Bottom of the lowest band, from local energies, in a face-centred cubic lattice with space group F4̄3m

A particle in the infinite continuum has H = −∇² + V, where

V = −20 C₁ − 20 C₂
C₁ = sin x sin y sin z
C₂ = sin 2x sin 2y sin 2z

Lengths are in units of a/2π and energies of (2πħ/a)²/2m, for a cube of side a. Reciprocal vectors G = (h, j, l) have integer entries that are all even or all odd, and |G|² = h² + j² + l². Bound the least energy E₀, which is measured from V's mean. “+ cyclic” adds the two images, under x → y → z → x, of all the terms before it in its sum.

Bounds are rounded outwards (lower ones down, upper ones up). Percentages come from the printed numbers.

Term by term V ≥ −(20×1 + 20×1) = −40, and subdividing the cell proves V ≥ v = −28.2. To improve on E₀ ≥ −28.2, write H = (∇ + ∇S)†·(∇ + ∇S) + ε, with S real and periodic. Here ε = V + ∇²S − |∇S|² is the local energy of exp(−S). The first term is nonnegative and annihilates exp(−S), so min ε ≤ E₀ ≤ max ε (Barta).

Build S from C₁ and C₂. Each symmetrized wave C below has −∇²C = tC, so its coefficient in ∇Cᵢ·∇Cⱼ is that in CᵢCⱼ times (tᵢ + tⱼ − t)/2.

wave | t | size at most
C₁ | 3 | 1
C₂ | 12 | 1
C₃ = cos x cos y cos z | 3 | 1
C₄ = cos 2x + cos 2y + cos 2z | 4 | 3
C₅ = cos(2x + 2y) + cos(2x − 2y) + cyclic | 8 | 6
C₆ = cos 3x cos y cos z + cyclic | 11 | 3
C₇ = cos 2x cos 2y cos 2z | 12 | 1
C₈ = cos 4x + cos 4y + cos 4z | 16 | 3
C₉ = cos 3x cos 3y cos z + cyclic | 19 | 3
C₁₀ = cos 3x cos 3y cos 3z | 27 | 1
C₁₁ = cos(4x + 4y) + cos(4x − 4y) + cyclic | 32 | 6
C₁₂ = cos 4x cos 4y cos 4z | 48 | 1

C₁² = 1/8 − (1/8) C₄ + (1/16) C₅ − (1/8) C₇, so |∇C₁|² = 3/8 − (1/8) C₄ − (1/16) C₅ + (3/8) C₇
C₁C₂ = (1/8) C₃ − (1/8) C₆ + (1/8) C₉ − (1/8) C₁₀, so ∇C₁·∇C₂ = (3/4) C₃ − (1/4) C₆ − (1/4) C₉ + (3/4) C₁₀
C₂² = 1/8 − (1/8) C₈ + (1/16) C₁₁ − (1/8) C₁₂, so |∇C₂|² = 3/2 − (1/2) C₈ − (1/4) C₁₁ + (3/2) C₁₂

For S = s₁C₁ + s₂C₂, ε has mean −0.375 s₁² − 1.5 s₂², and its terms include C₁ times −20 − 3 s₁ and C₂ times −20 − 12 s₂.

The coefficients −20/3 and −5/3 would make ∇²S cancel V. Tuned for a term-by-term estimate, S = −C₂ gives
ε = −1.5 − 20 C₁ − 8 C₂ + 0.5 C₈ + 0.25 C₁₁ − 1.5 C₁₂.
The waves add up to at most 32.50 in size, so E₀ ≥ −34.0, which is no better than v.

Tuned for the true minimum, S = −2 C₁ − C₂ gives
ε = −3 − 14 C₁ − 8 C₂ − 3 C₃ + 0.5 C₄ + 0.25 C₅ + C₆ − 1.5 C₇ + 0.5 C₈ + C₉ − 3 C₁₀ + 0.25 C₁₁ − 1.5 C₁₂.
Subdivision proves −15.1 ≤ ε ≤ 15 everywhere.

Since min ε is concave in S, it can be maximized numerically, and then proved by subdivision. The listed waves join S in order of their terms' sizes in the last ε above. The shortfall is measured from the upper end of −13.017 ≤ E₀ ≤ −13.016, which Ritz's method and a Schur complement give in 767 fully symmetric functions (the ground state is positive, so it has that symmetry).

waves in S | rounded coefficients of C₁, C₂ | E₀ ≥ | relative shortfall | time
C₁ and C₂ | −2.0, −1.0 | −14.90 | 14% | 0.7 s
+ C₃, C₆ | −2.0, −0.99 | −14.82 | 14% | 1.5 s
+ C₄, C₉, C₁₀ | −2.8, −0.97 | −14.55 | 12% | 0.4 s
+ C₅, C₇, C₈, C₁₁, C₁₂ | −3.1, −1.1 | −13.51 | 3.8% | 0.6 s

Add one wave to C₁ and C₂ and optimize again, for six of the ten others. C₅ with a rounded coefficient of 0.022 gives E₀ ≥ −14.74 (removing 8.5% of the shortfall). C₃, C₄, C₆, C₉ and C₁₀ each remove little or nothing.

Second-order perturbation theory gives −20²×(1/8)/3 − 20²×(1/8)/12 ≈ −20.83, which is provably too low, by about 60% of |E₀|.